A Landau-level droplet of six spin-polarized fermions at L = 30 with V₁ and V₃ repulsion: bounds from smaller clusters

Six spin-polarized fermions in the plane are restricted to one Landau level, with orbitals of angular momentum 0, 1, 2, … and total angular momentum L = 30, which leaves 110 states. A pair of relative angular momentum m (odd) has the energy V_m = 1 at m = 1, 0.5 at m = 3 and 0 beyond. Bound the least interaction energy E.

Bounds are rounded outwards (lower ones down, upper ones up), the certificate's constant down, and the first term of each S(x) up. Gaps come from the printed numbers.

The energy is Σ V_m n_m, where n_m ≥ 0 is the mean number of pairs with that m, so conditions on the n_m bound it from below. The m of the 15 pairs sum to 6/2 times the part of L that isn't in the centre of mass, so Σ m n_m ≤ 6·30/2 = 90, a mean m ≤ 6. That allows n₅ = 15, so it gives only E ≥ 0.

The guiding-centre structure factor at wave number √x is a mean square. Averaged over directions, that says S(x) = 3 exp(x/2) + Σ n_m L_m(x) ≥ 0, with Laguerre's L_m. With the first term rounded up, that optimum has S(0.7) ≈ 4.26 + 15·(−0.573) ≈ −4.3. Imposing it at 19 points up to x = 5 gives 2.41, at n₁ ≈ 2.41, n₅ ≈ 9.50, n₉ ≈ 1.34, n₁₅ ≈ 0.827 and n₁₇ ≈ 0.918 (rounded afterwards). The rounded certificate is V_m ≥ 0.8133 − 0.0653 m + 0.797 L_m(0.6) + 0.0106 L_m(0.7) + 0.0175 L_m(5) for m = 1, 3, …, 29, so E ≥ 15·0.8133 − 0.0653·90 − 0.797·4.05 − 0.0106·4.26 − 0.0175·36.55 ≥ 2.40. The unrounded certificate, which isn't printed, proves the stronger 2.41.

Clusters give another bound. Let e_k(M) be the least energy of k particles with angular momentum M. Any k of the six have the same energy per pair as the whole, and a mean internal M ≤ 30(k − 1)/5, so the lower convex hull of e_k over all M ≤ 30 bounds that energy. Only M near the mean are listed, but the hull also takes in the others, bounded by diagonalization or by the hull for k − 1.
k = 3, mean M ≤ 12: for M = 7 to 17, e₃ ≥ 1.5, 1.1718, 0.5828, 0.5828, 0.5828, 0.1504, 0.1504, 0.1504, 0, 0, 0. The hull rests on M = 12, so E ≥ (15/3)·0.1504 ≥ 0.75.
k = 4, mean M ≤ 18: for M = 13 to 23, e₄ ≥ 2.0147, 1.6512, 1.6512, 1.3813, 1.3813, 0.9021, 0.9021, 0.8592, 0.8592, 0.3893, 0.3893. The hull rests on M = 18, so E ≥ (15/6)·0.9021 ≥ 2.25.
k = 5, mean M ≤ 24: for M = 19 to 29, e₅ ≥ 3.2287, 2.9815, 2.9815, 2.7362, 2.3471, 2.3471, 2.0899, 1.9569, 1.8348, 1.5963, 1.5963. The hull rests on M = 23 and 28, so E ≥ (15/10)·[(4/5)·2.3471 + (1/5)·1.5963] ≥ 3.29.

From above, the best single configuration, in the orbitals 0, 4, 5, 6, 7, 8, has n₁, n₃, …, n₁₅ ≈ 2.53, 4.14, 2.29, 1.32, 1.60, 1.71, 1.02, 0.39 and, from all its unrounded n_m, E ≤ 4.60. Diagonalization gives 2.10, 3.79, 3.40, 1.66, 1.22, 1.12, 0.88, 0.54 and E ≤ 4.00.
bound | largest matrix | E ≥ | gap/4.00 | time
pairs | 1 | 0.00 | 100% | –
pairs and S(x) | 1 | 2.41 | 40% | 10 ms
k = 3 | 24 | 0.75 | 81% | 20 ms
k = 4 | 84 | 2.25 | 44% | 30 ms
k = 5 | 192 | 3.29 | 18% | 50 ms

For L = 27 to 32, the best of these methods, rerun at each L, put E in [3.96, 4.46], [3.71, 4.46], [3.47, 4.15], [3.29, 4.00], [3.11, 3.63], [2.93, 3.59].